Weighted cluster bounds for the Hubbard model on a chain with four-rings, hexagons and six sites per cell at n = 1

Spin-½ electrons move on an infinite one-dimensional lattice with sites A, B, C, D, E and F in each cell. Each cell's bonds, with the far end's cell offset in brackets, are of four types:
  α: A–B, F–D(1)
  β: A–D, F–B(1)
  γ: B–C, B–E, C–D, D–E
  δ: B–F, D–A(1)
Coordination numbers are 3 for A and F, 5 for B and D, and 2 for C and E.

  H = −Σ_bonds t T_ij + Σ_sites (U/2) q_i²,

with T_ij = Σ_σ (c†_iσ c_jσ + h.c.) and q_i = n_i − 1. Here t = 1 and U = 2. There is n = 1 electron per site, and e is the ground-state energy per site. How well do clusters of 2 to 8 sites, and stars, bound e from below?

Bounds are rounded outwards (lower ones down, upper ones up), and levels are rounded down unless marked “about”. Gaps and percentages come from the printed numbers.

Single bonds. Sharing each site's terms equally among its bonds writes H as a sum of two-site operators h.
  α, 2 per cell (1 = A, 2 = B): h = −T_12 + (1/3) q_1² + 0.2 q_2². With N = 0 to 4 electrons the lowest levels are 8/15, 4/15 − (1/15)√226 ≥ −0.7356, 4/15 − (2/15)√229 ≥ −1.7511, 4/15 − (1/15)√226 ≥ −0.7356 and 8/15.
  β, 2 per cell (1 = A, 2 = D): the same h as α.
  γ, 4 per cell (1 = B, 2 = C): h = −T_12 + 0.2 q_1² + 0.5 q_2². The levels are 0.7, 0.35 − 0.05√409 ≥ −0.6612, 0.35 − 0.05√1649 ≥ −1.6804, 0.35 − 0.05√409 ≥ −0.6612 and 0.7.
  δ, 2 per cell (1 = B, 2 = F): h = −T_12 + 0.2 q_1² + (1/3) q_2². The levels are 8/15, 4/15 − (1/15)√226 ≥ −0.7356, 4/15 − (2/15)√229 ≥ −1.7511, 4/15 − (1/15)√226 ≥ −0.7356 and 8/15.
The minima add, so e ≥ [2 × (−1.7511) + 2 × (−1.7511) + 4 × (−1.6804) + 2 × (−1.7511)]/6 ≥ −2.8714.

Stars. Give each site its own terms and half of each of its bonds. Its neighbours then enter through a single orbital 2, with hopping ½√(Σt²).
  A and F: Σt² = 3 × 1², so h = −√0.75 T_12 + q_1², with lowest levels 1, −0.5, 0.5 − 0.5√13 ≥ −1.3028, −0.5 and 1 for N = 0 to 4.
  B and D: Σt² = 5 × 1², so h = −√1.25 T_12 + q_1², with lowest levels 1, 0.5 − 0.5√6 ≥ −0.7248, 0.5 − 0.5√21 ≥ −1.7913, 0.5 − 0.5√6 ≥ −0.7248 and 1 for N = 0 to 4.
  C and E: Σt² = 2 × 1², so h = −√0.5 T_12 + q_1², with lowest levels 1, 0.5 − 0.5√3 ≥ −0.3661, −1, 0.5 − 0.5√3 ≥ −0.3661 and 1 for N = 0 to 4.
So e ≥ [2 × (−1.3028) + 2 × (−1.7913) + 2 × (−1.0000)]/6 = −1.3647.

Upper bounds come from trial states. Uncorrelated sites, filled at random so as to minimize just the on-site terms, have energy 0. A Hartree–Fock state (local spins up to 0.41, a net spin of 0.17 per site) gives e ≤ −0.9397. Matrix-product states of bond dimension 16, 40 and 100 give e ≤ −0.9620, −0.9713 and −0.9719, the last with Sᶻ = 1 per cell. A gap is the distance from a lower bound to −0.9719, relative to the energy 0.9719 gained over the uncorrelated sites.

Anderson's clusters. Averaging a ground state over the lattice's symmetries keeps its energy and gives equivalent terms equal means. The equivalent sites are A ~ F, B ~ D and C ~ E. So if a cluster operator h has the same total coefficient, for each type of term, as one cell of H, then 6e = ⟨h⟩, which is at least the lowest level λ of h over all sectors of particle number and Sᶻ. Particle–hole symmetry makes a chemical potential unnecessary. A cluster's means refer to the lowest state of h, or to a mixture if there are several. Several clusters (I, II, …) may share h, and then their λ add. In equal sharing, each of them counts once for every symmetric copy that it has per cell. The table gives the lower bound on e when each total is shared equally, and when the shares are optimized. Sites are named by position, so B1 is site B of cell 1.
row | sites | shape | bonds | largest sector | equal weights | optimized | gap | seconds
(a) | A0 B0 D0; B0 C0 F0 | path; path | 1α 1β; 1γ 1δ | 9 | −2.0648 | −1.9838 | 104% | <0.1
(b) | A0 B0 C0 D0; B0 C0 E0 F0 | 4-ring; star | 1α 1β 2γ; 2γ 1δ | 36 | −1.5634 | −1.5162 | 56% | 0.1
(c) | B0 F0 B1 D1; B0 C0 D0 E0 | star; 4-ring | 1α 1β 1δ; 4γ | 36 | −1.4695 | −1.4681 | 51% | <0.1
(d) | A0 B0 C0 D0 F0 | 4-ring, one dangling site | 1α 1β 2γ 1δ | 100 | −1.4769 | −1.4671 | 51% | <0.1
(e) | B0 F0 B1 C1 D1 | 4-ring, one dangling site | 1α 1β 2γ 1δ | 100 | −1.4459 | −1.4442 | 49% | <0.1
(f) | A0 B0 C0 D0 E0 F0 | three 4-rings, one dangling site | 1α 1β 4γ 1δ | 400 | −1.3557 | −1.3500 | 39% | 0.2
(g) | B0 F0 B1 C1 D1 E1 | three 4-rings, one dangling site | 1α 1β 4γ 1δ | 400 | −1.2641 | −1.2582 | 29% | 0.2
(h) | F0 A1 B1 C1 D1 E1 F1 | six 4-rings, one dangling site | 2α 2β 4γ 1δ | 1225 | −1.1800 | −1.0769 | 11% | 0.8
(i) | F0 A1 B1 C1 D1 E1 F1 A2 | six 4-rings, two dangling sites | 2α 2β 4γ 2δ | 4900 | −1.0345 | −1.0258 | 5.5% | 2
With equal weights (d) loses to some smaller cluster.

Number the sites as listed, from 1. Row (a) has bonds α 12, β 13 in I and γ 12, δ 13 in II. Its optimized weights round to
  h on I = −2 T_12 − 2 T_13 + 2.11 q_1².
  h on II = −4 T_12 − 2 T_13 − 0.11 q_3² + 2 q_1² + 2 q_2².
With 0, 1, 2, … electrons the lowest levels are about 2.11, −1.96, −4.699, −4.699, −4.699, −1.96, 2.11 on I; 3.89, −2.43, −7.202, −7.204, −7.202, −2.43, 3.89 on II. The proved minima give e ≥ [−4.6994 − 7.2040]/6 = −1.9839. A separate certificate, not shown, has less rounded coefficients, and its own minima over all particle numbers give −1.9838.

Row (f) has bonds α 12, β 14, γ 23 25 34 45, δ 26. Its optimized weights round to
  h = −2 T_12 − 2 T_14 − 2.28(T_23 + T_25)/2 − 1.72(T_34 + T_45)/2 − 2 T_26 + 1.21 q_1² + 0.79 q_6² + 1.35 q_2² + 0.65 q_4² + 2(q_3² + q_5²)/2.
The levels are about 6.00, 1.07, −3.36, −5.17, −6.55, −7.43, −8.100, −7.43, −6.55, −5.17, −3.36, 1.07, 6.00. The proved minimum gives e ≥ −8.0996/6 ≥ −1.3500.

Row (g) has bonds α 25, β 23, γ 34 36 45 56, δ 12. Its optimized weights round to
  h = −2 T_25 − 2 T_23 − 2(T_34 + T_36)/2 − 2(T_45 + T_56)/2 − 2 T_12 + 2 q_2² + 1.54 q_1² + 0.23 q_3² + 0.23 q_5² + 2(q_4² + q_6²)/2.
The levels are about 6.00, 0.86, −3.48, −5.43, −6.89, −7.41, −7.549, −7.41, −6.89, −5.43, −3.48, 0.86, 6.00. The proved minimum gives e ≥ −7.5490/6 ≥ −1.2582.

Row (i) has bonds α 15 23, β 13 25, γ 34 36 45 56, δ 37 58. In its certificate, h is the sum over rows of the coefficient times the average of the operators.
operators | equal share | mean at equal shares (uncertified) | optimized coefficient, rounded
q_i² on A and F, total 2:
  q_1², q_2² | 1/2 | 0.18 | 0
  q_7², q_8² | 1/2 | 0.29 | 2
The terms that leave no choice add −2(T_15 + T_23)/2 − 2(T_13 + T_25)/2 − 4(T_34 + T_36 + T_45 + T_56)/4 − 2(T_37 + T_58)/2 + 2(q_3² + q_5²)/2 + 2(q_4² + q_6²)/2.
The levels are about 6.00, 2.18, −1.37, −3.13, −4.54, −5.33, −5.88, −6.154, −6.154, −6.154, −5.88, −5.33, −4.54, −3.13, −1.37, 2.18, 6.00. The proved minimum gives e ≥ −6.1544/6 ≥ −1.0258. Equal weights let ⟨q_7²⟩ exceed ⟨q_1²⟩ by 0.11, and the optimum brings both to about 0.22.

Reweighting (i) gains 0.0087, or 14% of its gap at equal weights.

The gap 0.0539 of (i) splits among the terms of H by the difference of their uncertified means:
term | coefficient per site | mean in the bound | in the best trial state | part of the gap
T_ij on α bonds | −1/3 | 0.737 | 0.671 | 0.022
T_ij on β bonds | −1/3 | 0.737 | 0.671 | 0.022
T_ij on γ bonds | −2/3 | 0.577 | 0.640 | −0.042
T_ij on δ bonds | −1/3 | 1.206 | 1.199 | 0.002
q_i² on A and F | 1/3 | 0.223 | 0.342 | 0.040
q_i² on B and D | 1/3 | 0.397 | 0.402 | 0.002
q_i² on C and E | 1/3 | 0.137 | 0.161 | 0.008

Result: −1.0258 ≤ e ≤ −0.9719, a gap of 5.5%. The lower bound comes from row (i), as worked above. The best mean-field energy found, −0.9397, is too high by 0.0322 to 0.0861.